Zero-point energy of SF₂ with the exact kinetic energy

In SF₂, let ρ₁ and ρ₂ be the vectors from the central S to the two F atoms, in units of 1.605 Å, and θ the angle between them. Put uᵢ = 1/|ρᵢ|, zᵢ = 1 − uᵢ and d = cos θ + 0.153. With the commonest isotopes and the centre of mass removed, in cm⁻¹,

H = −0.3445(∇₁² + ∇₂²) − (0.4524∇₁ + 0.4524∇₂)² + V₁ + V₂ + 0.3445(u₁² + u₂²)(45300d² + 22400d³) + W,
Vᵢ = 298000zᵢ² − 341000zᵢ³ + 9000000zᵢ⁶,
W = 50000z₁z₂ − 4500(z₁u₁d + z₂u₂d).

The potential was fitted to B3LYP/def2-TZVPP gradients near equilibrium, except for the sixth powers, which were added to keep each Vᵢ above most of its quadratic term. The rounded numbers define H. Bound the lowest of its levels E₀ ≤ E₁ ≤ … with zero angular momentum and no exchange symmetry imposed. All claims are about this model, not about experiment.

Bounds, including any figure marked "at least", are rounded outwards (lower ones down, upper ones up), and the coefficients of inequalities in the safe direction. Gaps and percentages come from the printed bounds.

Three steps lead to a solvable operator below H. The term with the sum of gradients is the central S atom's kinetic energy, which is nonnegative and is dropped. By Sturm's theorem Vᵢ ≥ 243000zᵢ². And completing squares, 50000z₁z₂ ≥ −25000(z₁² + z₂²) and −4500zᵢuᵢd ≥ −4460zᵢ² − 3300·0.3445uᵢ²d².

At zero angular momentum ψ depends only on the lengths ρᵢ and on c = cos θ, and on ρ₁ρ₂ψ each −∇ᵢ² acts as −∂²/∂ρᵢ² + uᵢ²L², with L² = −∂_c(1 − c²)∂_c. What is left therefore separates, since both bonds see the same angular operator L² + 42000d² + 22400d³. Its lowest levels λ are at least 201.54 and 604.22, as found in Legendre polynomials with the potential among high degrees replaced by its minimum.

Each bond is then a Kratzer problem k(−∂²/∂ρ² + λu²) + Dz², with levels D(1 − g/n²) for g = D/k and n = v + ½ + √(g + λ + ¼), v = 0, 1, …. For S–F, k = 0.3445 and D = 243000 − 25000 − 4460 = 213540, so g ≈ 619855 and the lowest has n − √g ≈ 0.628141 and an energy of at least 340.33. Adding the two bonds' energies at the same λ, for quanta (v₁, v₂, angular), gives E₀ ≥ 680.66 from (0, 0, 0), E₁ ≥ 957.22 from (0, 0, 1), E₂ ≥ 1220.79 from (0, 1, 0) and E₃ ≥ 1220.79 from (1, 0, 0) (200 ms).

That bound on E₀ is 300 under the best upper bound below, or 31% of E₀. In the best trial state below (uncertified), the central atom's kinetic energy accounts for 171 of it, the lowered stretching curves for 73 and the cross terms for 43; the other 13 is gained by relaxing the state.

Temple's inequality needs a bound on E₁ above E₀ ≈ 980.9, and 957.22 is below it. Call the separable operator H₀. The levels of H₀ + t(H − H₀) rise with t, so a lower bound at one t holds at all larger t, and for H. If at some t a level's Ritz value is under the known bound on the next, Lehmann's method bounds that level and all lower ones from below. Starting from the separable state (0, 1, 0), with 520 functions (31 s):

t | known | Ritz value of the level beneath, at this t | new bounds
0.66 | E₂ ≥ 1220.79 | 1207.5 | E₁ ≥ 1207.5

Now take ρ₁^738.1 exp(−737ρ₁) ρ₂^738.1 exp(−737ρ₂) (1 − cos θ)^93(1 + cos θ)^69 times a polynomial in ρ₁, ρ₂ and cos θ. All integrals are rational multiples of its norm (4.0 s). The Ritz energy ε is an upper bound, and with E₁ ≥ 1207.5 and the variance σ², Temple's lower bound is ε − σ²/(1207.5 − ε), provided that the denominator is positive.

degree | functions | ε | σ² | Temple's bound | gap/E₀
0 | 1 | 996 | 16280 | 918 | 8.0%
2 | 10 | 981.8 | 1626 | 974.5 | 0.74%
4 | 35 | 980.91 | 96.71 | 980.48 | 0.044%
6 | 84 | 980.879 | 3.704 | 980.861 | 0.0018%
8 | 165 | 980.87715 | 0.1294 | 980.87657 | 5.9×10⁻⁵%
10 | 286 | 980.877123 | 0.005591 | 980.877097 | 2.7×10⁻⁶%

So 980.877097 ≤ E₀ ≤ 980.877123 for SF₂. The harmonic frequencies of this H are 826.99, 796.17 and 345.71, and half their sum, 984.435, is too high by at least 3.5. The best state has ⟨zᵢ⟩ = 0.00259 and ⟨d⟩ = −0.0016, uncertified.

Gaps and ratios use the printed bounds unless stated. Intermediate decimals and uncertified values are each rounded from full precision, but the half sum and the gain from relaxing use the printed ones. The final lower bound is the row of degree 10.